Torsional levels of pyrazine-2-carbaldehyde

Let φ be the N–C–C–O dihedral angle of pyrazine-2-carbaldehyde (SMILES O=Cc1cnccn1). In cm⁻¹, on 2π-periodic functions,

H = −(d/dφ)F(d/dφ) + V, F = 1.84 + 0.01 cos φ + 0.11 cos 2φ,
V = 1686 + 677 cos φ − 1077 cos 2φ − 18 cos 3φ + 50 cos 4φ.

V was fitted to MP2/def2-TZVP energies along a relaxed scan (rms error 5 cm⁻¹), and F to the inverse reduced moment of inertia; the rounded numbers define H. Let E₀ < E₁ < … be the levels whose states are even in φ. Bound the ground level E₀ and the spacings above it, and find what they prove about the shape of pyrazine-2-carbaldehyde. All claims are about this model, not about experiment.

Bounds, including derived ones, the tabulated min U and any figure marked "at least", are rounded outwards (lower ones down, upper ones up). Percentages come from the printed numbers.

Between 0° and 180°, V peaks at 82° (2865.3). The well at 0° has V = 1318.000 and V″ = 2993.00, so its harmonic quantum is √(2·1.96000·2993.00) = 108.317 and its harmonic ground level 1372.159. The well at 180° has V = 0.000 and V″ = 4023.00, so its harmonic quantum is √(2·1.94000·4023.00) = 124.937 and its harmonic ground level 62.469.

For any S(φ), Barta's inequality with exp S gives E₀ ≥ min U, where U = V − (FS′)′ − FS′². A cosine series S makes U a polynomial in cos φ, whose minimum is checked by Sturm's theorem.

S = −32 cos φ gives U ≈ 772.080 + 617.320 cos φ − 191.560 cos 2φ − 20.720 cos 3φ + 78.160 cos 4φ, with the minima 1145 at 46° and 61.839 at 172°.

S = −39.18 cos φ − 1.79 cos 2φ gives a U with the minima 62.817 at 67° and 62.058 at 173°.

S = −38.8409822 cos φ − 0.9682502 cos 2φ + 0.32349062 cos 3φ gives a U with the minima 62.193821 at 119°, 62.189738 at 168° and 62.189738 at 180°.

cosines in S | best min U found | distance to the upper bound 62.189759, relative to the zero-point energy 62.2 | time
1 | 61.83 | 0.58% | 80 ms
2 | 62.05 | 0.22% | 100 ms
3 | 62.189737 | 3.5×10⁻⁵% | 200 ms

Excited levels need another argument. Keep cos mφ for m ≤ M. Within the omitted waves H ≥ 1.72m², and only the first 4 of them couple back, so a finite matrix bounds every level from below. That floor passes E₆ only from m ≈ √(1372/1.72) = 28.2. The upper ends are Ritz values, and the results after this table use M = 42. Rows that would repeat the one above are left out.

M | E₀ | E₆ | time
12 | [−85, 64] | [497, 1885] | 10 ms
18 | [62.164, 62.195] | [832, 1585] | 10 ms
24 | [62.189755, 62.189760] | [1076, 1372] | 20 ms
30 | [62.189758, 62.189759] | [1322, 1372] | 30 ms
36 | [62.189758, 62.189759] | [1371.764737, 1371.764738] | 40 ms

In this table Barta's bound with 3 cosines is passed at M = 24. The lowest harmonic level, 62.469, is too high by at least 0.27.

With E₁ in [309.8522, 309.8523], the spacing E₁ − E₀ is 247.66 to 247.67. The same truncation works in the other sector, where the bounds are subtracted before rounding. Among sin mφ, the lowest level is 124.22 to 124.23 above E₀. E₀ is about 2803.1 below the lowest peak, at 82°.

Which levels belong to the well at 0°? A Ritz vector's residual, over the certified distance to the neighbouring levels, bounds the error in any probability (Davis–Kahan), here by 6×10⁻⁶. The weights from 0° to 82°, with its symmetric images, are:

level | energy | weight
E₀ | [62.189758, 62.189759] | ≤ 0.001
E₁ | [309.8522, 309.8523] | ≤ 0.001
E₂ | [554.0447, 554.0448] | ≤ 0.001
E₃ | [794.1199, 794.1200] | ≤ 0.001
E₄ | [1029.4420, 1029.4421] | ≤ 0.001
E₅ | [1259.3643, 1259.3644] | ≤ 0.001
E₆ | [1371.764737, 1371.764738] | ≥ 0.999

So E₆ is the first of these levels to lie mostly in that range, and it is below the well's rim, 2865.3. That conformer of pyrazine-2-carbaldehyde is 1309.5 to 1309.6 cm⁻¹ above the ground level. Against the well at 180°, the minima alone would say 1318.00, and the harmonic levels 1309.69.

Gaps and ratios use the printed bounds unless stated. Intermediate decimals and uncertified values are each rounded from full precision, but the harmonic levels and the differences between wells use the printed ones.